A stack of three layers of electrons

Fermions with the Coulomb interaction fill parallel planes, each with density 1/(πr_s²) and a neutralizing background in that plane, with no tunnelling. In Hartree units, we bound the ground-state energy per particle, ε, for d = 20, 50 and 80.

Layer | Height z | Charge | r_s | Flavours | Principal masses
1 | 0 | −1 | 30 | 1 | 2, 8
2 | d | −1 | 50 | 1 | 5
3 | 2d | −1 | 40 | 2 | 2, 8

Bounds on ε are rounded outwards (lower ones down, upper ones up). Gaps and the trial's gain come from the printed numbers.

A layer with ν flavours has kinetic energy at least t = 1/(ν m r_s²), and its Fermi sea has the exchange energy −8/(3π√ν r_s), with m the masses' geometric mean and exchange reduced by the ellipse. From above, each layer is independently a sea, a polarized sea or a crystal (a polarized determinant of Gaussians on a triangular lattice). Let x be its share of the particles.

Layer | Share x | t | Exchange | Best state | Kinetic | Potential
1 | 400/769 | 0.000278 | −0.0275 | crystal | 0.00156 | −0.03532
2 | 144/769 | 0.0000800 | −0.0170 | crystal | 0.000577 | −0.02155
3 | 225/769 | 0.0000781 | −0.0146 | crystal | 0.00102 | −0.02666
So Σxt = 0.00018 and ε ≤ −0.0289.

From below (Onsager, Lieb–Narnhofer), smear each charge of layer i, and its background, over a ball of radius Rᵢ, and let zᵢⱼ be the layers' distances. By Newton's theorem that can only lower repulsion. The smeared energy is positive, once the self-energies 3x/(5R) are added. A sheet's potential is −2πn|z|, so unsmearing the backgrounds costs xᵢ⟨|zᵢⱼ + h − h′| − zᵢⱼ⟩/r_s,j² for each ordered pair of layers, h and h′ being heights in their balls. Within a layer that's 18xR/(35r_s²). For hollow shells 3/5 and 18/35 become 1/2 and 2/3.

d = 20 | 1 | 2 | 3
R | 29 | 29 | 34
R/r_s | 0.97 | 0.58 | 0.85
self-energy | 0.01076 | 0.00387 | 0.00516
own background | 0.00862 | 0.00112 | 0.00320
The overlap 1–2 (29 + 29 > 20) costs 0.00106, 2–3 (29 + 34 > 20) costs 0.00078 and 1–3 (29 + 34 > 40) costs 0.00012. So ε ≥ 0.00018 − 0.01979 − 0.01294 − 0.00196, which certifies −0.0346.

d = 50 | 1 | 2 | 3
R | 32 | 44 | 41
R/r_s | 1.1 | 0.88 | 1.0
self-energy | 0.00975 | 0.00255 | 0.00428
own background | 0.00951 | 0.00169 | 0.00386
The overlap 2–3 (44 + 41 > 50) costs 0.00011 and 1–2 (32 + 44 > 50) costs 0.00007. So ε ≥ 0.00018 − 0.01658 − 0.01506 − 0.00018, which certifies −0.0317.

d = 80 | 1 | 2 | 3
R | 32 | 54 | 43
R/r_s | 1.1 | 1.1 | 1.1
self-energy | 0.00975 | 0.00208 | 0.00408
own background | 0.00951 | 0.00208 | 0.00404
The overlaps 1–2 and 2–3 together cost less than 0.00001. So ε ≥ 0.00018 − 0.01591 − 0.01563 − 0.00001, which certifies −0.0314.

ε ≥ | d = 20 | d = 50 | d = 80
equal shells | −0.0362 (R = 24) | −0.0333 (R = 29) | −0.0332 (R = 30)
unequal shells | −0.0361 | −0.0329 | −0.0327
unequal balls | −0.0346 | −0.0317 | −0.0314
best gap/0.0291, the trial's gain over Σxt | 20% | 9.6% | 8.6%